Weighted cluster bounds for the Hubbard model on the square lattice at n = 1/4

Spin-½ electrons move on an infinite two-dimensional lattice. The bond vectors, in the lattice basis, are (1,0), (0,1). Each site has four bonds.

  H = −Σ_bonds t T_ij + Σ_sites U d_i,

with T_ij = Σ_σ (c†_iσ c_jσ + h.c.), n_i = n_i↑ + n_i↓ and d_i = n_i↑ n_i↓. Here t = 1 and U = 10. There are n = 1/4 electrons per site, and e is the ground-state energy per site. How well do clusters of 2 to 8 sites, and stars, bound e from below?

Bounds are rounded outwards (lower ones down, upper ones up), and levels are rounded down unless marked “about”; a tiny safety margin can shift even round values. Unless stated otherwise, gaps and percentages come from the printed numbers.

Single bonds. Sharing each site's terms equally among its bonds writes H as a sum of two-site operators h.
  2 per cell: h = −T_12 + 2.5(d_1 + d_2). Its covalent and even ionic singlets form [[0, −2], [−2, 2.5]]. With N = 0 to 4 electrons the lowest levels are 0, −1, 1.25 − 0.25√89 ≥ −1.1085, 1.5 and 5.
A bond holds N = 1/2 on average, and the cheapest mixture has N = 0 and 1, with weights 1/2 and 1/2, so e ≥ 2 × [1/2 × (0) + 1/2 × (−1)] = −1.0000.

Stars. Give each site its own terms, with μ = −2, and half of each of its bonds. Its neighbours then enter through a single orbital 2, with hopping ½√(Σt²).
  Σt² = 4 × 1², so h = −T_12 + 10 d_1 + 2 n_1, with lowest levels 0, 1 − √2 ≥ −0.4143, −0.7616, 8 − √37 ≥ 1.9172 and 14 for N = 0 to 4.
So e ≥ −0.7616 − 2 × 0.25 = −1.2616.

Upper bounds come from trial states. Uncorrelated sites, filled at random so as to minimize just the on-site terms, have energy 0. A Hartree–Fock state in a quadrupled cell (local spins up to 0.09, hardly any net spin) gives e ≤ −0.6628. Separate strips holding 7/8 of the bonds, in matrix-product states of bond dimension 120, give e ≤ −0.6919. A gap is the distance from a lower bound to −0.6919, relative to the energy 0.6919 gained over the uncorrelated sites.

Anderson's clusters. Averaging a ground state over the lattice's symmetries keeps its energy and gives equivalent terms equal means. So if a cluster operator h has the same total coefficient, for each type of term, as one cell of H − μ Σ n_i, then e − 0.25μ = ⟨h⟩, which is at least the lowest level λ of h over all sectors of particle number and Sᶻ. Each bound has its own best μ, and a cluster's means refer to a mixture of the lowest states of h with the right density. The table gives the lower bound on e when each total is shared equally, and when the shares are optimized. Sites are named by position, so 10 is the site at (1,0).
row | sites | shape | bonds | largest sector | equal weights | optimized | gap | seconds
(a) | 00 01 10 | path | 2 | 9 | −1.0607 | −1.0001 | 45% | <0.1
(b) | 00 01 10 11 | 4-ring | 4 | 36 | −1.0001 | −1.0001 | 45% | <0.1
(c) | 00 01 02 11 | star | 3 | 36 | −1.1548 | −1.0001 | 45% | <0.1
(d) | 00 01 02 10 11 | 4-ring, one dangling site | 5 | 100 | −1.0085 | −0.9531 | 38% | 0.1
(e) | 01 10 11 12 21 | star | 4 | 100 | −1.1546 | −0.9515 | 38% | 0.1
(f) | 00 01 02 10 11 12 | two 4-rings | 7 | 400 | −0.9596 | −0.9357 | 35% | 0.2
(g) | 01 02 10 11 12 21 | 4-ring, two dangling sites | 6 | 400 | −1.0462 | −0.9352 | 35% | 0.2
(h) | 00 01 02 10 11 12 21 | two 4-rings, one dangling site | 8 | 1225 | −1.0063 | −0.9293 | 34% | 0.7
(i) | 00 01 02 10 11 12 20 21 | three 4-rings | 10 | 4900 | −0.9767 | −0.9286 | 34% | 7
(j) | 01 02 10 11 12 13 21 22 | two 4-rings, two dangling sites | 9 | 4900 | −1.0502 | −0.9278 | 34% | 3
With equal weights (c), (d), (e), (g), (h), (i) and (j) each lose to some smaller cluster. Optimized, (d) with 5 sites beats every equal-weight row. At equal size, optimized (e) beats (d), (g) beats (f) and (j) beats (i) despite having fewer bonds.

Number the sites as listed, from 1. Row (d) has bonds 12 14 23 25 45. Its optimized weights, at μ = −3.04, round to
  h = −0.96(T_12 + T_25)/2 − 0.59(T_14 + T_45)/2 − 0.45 T_23 + 3.93(d_1 + d_5)/2 + 3.47 d_2 + 1.09 d_3 + 1.51 d_4 + 1.15(n_1 + n_5)/2 + 1.16 n_2 + 0.31 n_3 + 0.42 n_4.
With 0, 1, 2, … electrons the lowest levels are about 0.00, −0.193, −0.192, 0.17, 0.96, 1.92, 3.60, 5.59, 7.99, 11.19, 16.08. The proved minimum gives e ≥ −0.1934 − 3.04 × 0.25 = −0.9534. A separate certificate, not shown, has less rounded coefficients, and its own minimum over all particle numbers gives −0.9531.

Row (f) has bonds 12 14 23 25 36 45 56. Its optimized weights, at μ = −3.2, round to
  h = −1.24(T_12 + T_23 + T_45 + T_56)/4 − 0.31(T_14 + T_36)/2 − 0.45 T_25 + 4.59(d_1 + d_3 + d_4 + d_6)/4 + 5.41(d_2 + d_5)/2 + 1.45(n_1 + n_3 + n_4 + n_6)/4 + 1.75(n_2 + n_5)/2.
The levels are about 0.00, −0.135, −0.136, 0.17, 0.57, 1.32, 2.22, 3.63, 5.21, 6.90, 8.78, 12.29, 16.40. The proved minimum gives e ≥ −0.1359 − 3.2 × 0.25 = −0.9359. A separate certificate with less rounded coefficients gives −0.9357.

Row (g) has bonds 12 14 25 34 45 46. Its optimized weights, at μ = −3.18, round to
  h = −0.4(T_12 + T_25)/2 − 0.89(T_14 + T_45)/2 − 0.71(T_34 + T_46)/2 + 3.23(d_1 + d_5)/2 + 0.95 d_2 + 1.72(d_3 + d_6)/2 + 4.1 d_4 + 1.02(n_1 + n_5)/2 + 0.31 n_2 + 0.52(n_3 + n_6)/2 + 1.33 n_4.
The levels are about 0.00, −0.140, −0.141, 0.12, 0.46, 1.12, 1.93, 3.00, 4.32, 5.91, 7.93, 10.76, 16.36. The proved minimum gives e ≥ −0.1406 − 3.18 × 0.25 = −0.9356. A separate certificate with less rounded coefficients gives −0.9352.

Row (j) has bonds 12 14 25 34 45 47 56 58 78. In its certificate, at μ = −2.59, h is the sum over rows of the coefficient times the average of the operators.
operators | equal share | mean at equal shares (uncertified) | optimized coefficient, rounded
T_ij, total −2:
  T_12, T_78 | 2/9 | 0.45 | −0.16
  T_14, T_25, T_47, T_58 | 4/9 | 0.62 | −0.94
  T_34, T_56 | 2/9 | 0.40 | −0.38
  T_45 | 1/9 | 0.82 | −0.52
d_i, total 10:
  d_1, d_2, d_7, d_8 | 1/2 | 0.002 | 3.02
  d_3, d_6 | 1/4 | 0.0003 | 0.86
  d_4, d_5 | 1/4 | 0.02 | 6.12
n_i, total 2.59:
  n_1, n_2, n_7, n_8 | 1/2 | 0.23 | 0.67
  n_3, n_6 | 1/4 | 0.09 | 0.13
  n_4, n_5 | 1/4 | 0.45 | 1.79
The levels are about 0.00, −0.18, −0.280, −0.23, −0.13, 0.03, 0.23, 0.63, 1.05, 1.66, 2.37, 3.26, 4.22, 5.39, 6.86, 10.66, 15.18. The proved minimum gives e ≥ −0.2803 − 2.59 × 0.25 = −0.9278. Equal weights let ⟨T_45⟩ exceed ⟨T_34⟩ by 0.42, and the optimum brings both to about 0.48.

Reweighting (j) gains 0.1224, or 34% of its gap at equal weights. By the unrounded bounds of separate runs, reweighting only n_i gives 92% of that gain, only T_ij gives 68% and only d_i gives 24%. Reweighting all but n_i gives 70%, all but T_ij gives 97% and all but d_i gives 93%.

The gap 0.2359 of (j) splits among the terms of H by the difference of their uncertified means:
term | coefficient per site | mean in the bound | in the best trial state | part of the gap
T_ij | −2 | 0.480 | 0.357 | 0.246
d_i | 10 | 0.003 | 0.002 | −0.010

Result: −0.9278 ≤ e ≤ −0.6919, a gap of 34%. The lower bound comes from row (j), as worked above. The best mean-field energy found, −0.6628, is too high by 0.0291 to 0.2650.